Spectral gap of a quantum graph with 14 vertices and 20 wires

The wires are AH, BH, DJ, EH, FL, GM of length 1; AE, CH, EF, FI, GJ, IK, JK, KN of length 2; AB, BC, BE, CD, DG, IJ of length 4. The Hamiltonian is −d²/dx², with ψ continuous and outgoing slopes that add up to zero at each vertex, so λ₁ = 0. Bound the gap λ₂. How far does it fall when a wire is cut at its midpoint?

Bounds are rounded outwards (lower ones down, upper ones up). Percentages and ratios come from the printed bounds.

Cutting FL, GM or KN disconnects the graph, so rearrangement compares it only with an interval of the same length 46 (Nicaise): λ₂ ≥ π²/2116 ≥ 0.00466.

From above, take ψ linear on each wire, with A = −10, B = −10, C = −6, D = 8, E = −8, F = −1, G = 12, H = −9, I = 6, J = 10, K = 10, L = −1, M = 12, N = 10.

wire | ℓ | ∫ψ′² | ∫ψ | ∫ψ²
AB | 4 | 0 | −40 | 400
AE | 2 | 2 | −18 | 488/3
AH | 1 | 1 | −19/2 | 271/3
BC | 4 | 4 | −32 | 784/3
BE | 4 | 1 | −36 | 976/3
BH | 1 | 1 | −19/2 | 271/3
CD | 4 | 49 | 4 | 208/3
CH | 2 | 9/2 | −15 | 114
DG | 4 | 4 | 40 | 1216/3
DJ | 1 | 4 | 9 | 244/3
EF | 2 | 49/2 | −9 | 146/3
EH | 1 | 1 | −17/2 | 217/3
FI | 2 | 49/2 | 5 | 62/3
FL | 1 | 0 | −1 | 1
GJ | 2 | 2 | 22 | 728/3
GM | 1 | 0 | 12 | 144
IJ | 4 | 4 | 32 | 784/3
IK | 2 | 8 | 16 | 392/3
JK | 2 | 0 | 20 | 200
KN | 2 | 0 | 20 | 200
all | 46 | 269/2 | 3/2 | 9964/3

With its mean removed, λ₂ ≤ (269/2)/(9964/3 − (3/2)²/46) = 74244/1833349 ≤ 0.04050.

On all such functions, ∫ψ′² − 0.039∫ψ² has the diagonal (1.659, 1.581, 0.87, 1.383, 2.133, 1.935, 1.659, 3.435, 1.146, 2.133, 1.422, 0.987, 0.987, 0.474) and the off-diagonals −1.0065 for ℓ = 1, −0.513 for ℓ = 2 and −0.276 for ℓ = 4. Of its pivots 1.66, 1.54, 0.820, 1.29, 1.88, 1.80, 1.60, −0.329, 1.05, 1.15, 0.853, 0.565, 0.128, 0.031, one is negative, so these functions' gap exceeds 0.039. The rest of a general ψ vanishes at the vertices, adds its energy without a cross term, and costs at least π²/16. By Cauchy–Schwarz, 1/λ₂ ≤ 1/0.039 + 16/π², so λ₂ ≥ 0.03668. Dividing the wires into equal elements, the same two arguments give:

length | nodes | lower | upper | width/upper | time
1 | 40 | 0.03880 | 0.03896 | 0.41% | 2 ms
1/2 | 86 | 0.038825 | 0.038864 | 0.10% | 5 ms
1/4 | 178 | 0.0388301 | 0.0388398 | 0.025% | 20 ms
1/8 | 362 | 0.0388313 | 0.0388339 | 0.0067% | 0.1 s

On a wire of length ℓ, a solution of energy k² is fixed by its end values, which allows an exact count. The number of levels below k² is Σ⌊kℓ/π⌋ plus the number of negative Gaussian pivots of the vertex matrix with diagonal Σ cot kℓ and off-diagonals −1/sin kℓ.

Here every kℓ is below π, so only the pivots count.

k | pivots, A to N | count
0.19705 | 8.41, 7.76, 4.14, 6.52, 9.54, 9.11, 8.10, −1.84, 5.29, 5.72, 4.26, 2.79, 0.599, 0.00053 | 1
0.19706 | 8.41, 7.76, 4.14, 6.52, 9.54, 9.11, 8.10, −1.84, 5.29, 5.72, 4.26, 2.79, 0.598, −0.00013 | 2

The count alone gives 0.0388287 ≤ λ₂ ≤ 0.0388327, and its lower bound is 8.3 times the first one. The elements' best lower bound is sharper, so in all 0.0388313 ≤ λ₂ ≤ 0.0388327.

A cut only removes a constraint, so it cannot raise λ₂. The same count is repeated for each wire that lies on a loop.

cut | trial ψ at its vertices | new λ₂ ≥ | new λ₂ ≤ | change of midpoint
CD | −6, 8 | 0.015941 | 0.015942 | −59%
EF | −8, −1 | 0.014984 | 0.014985 | −61%
FI | −1, 6 | 0.015325 | 0.015326 | −61%
BC | −10, −6 | 0.036543 | 0.036544 | −5.9%
DG | 8, 12 | 0.037110 | 0.037111 | −4.4%
IJ | 6, 10 | 0.036496 | 0.036497 | −6.0%
IK | 6, 10 | 0.032549 | 0.032550 | −16%
CH | −6, −9 | 0.034285 | 0.034286 | −12%
AE | −10, −8 | 0.038206 | 0.038207 | −1.6%
BE | −10, −8 | 0.038474 | 0.038475 | −0.92%
DJ | 8, 10 | 0.034537 | 0.034538 | −11%
GJ | 12, 10 | 0.036112 | 0.036113 | −7.0%
AH | −10, −9 | 0.038450 | 0.038452 | −0.98%
BH | −10, −9 | 0.038092 | 0.038093 | −1.9%
EH | −8, −9 | 0.038218 | 0.038219 | −1.6%
AB | −10, −10 | 0.038823 | 0.038824 | −0.02%
JK | 10, 10 | 0.038651 | 0.038652 | −0.46%

Among these, the largest fall is 61%, for EF.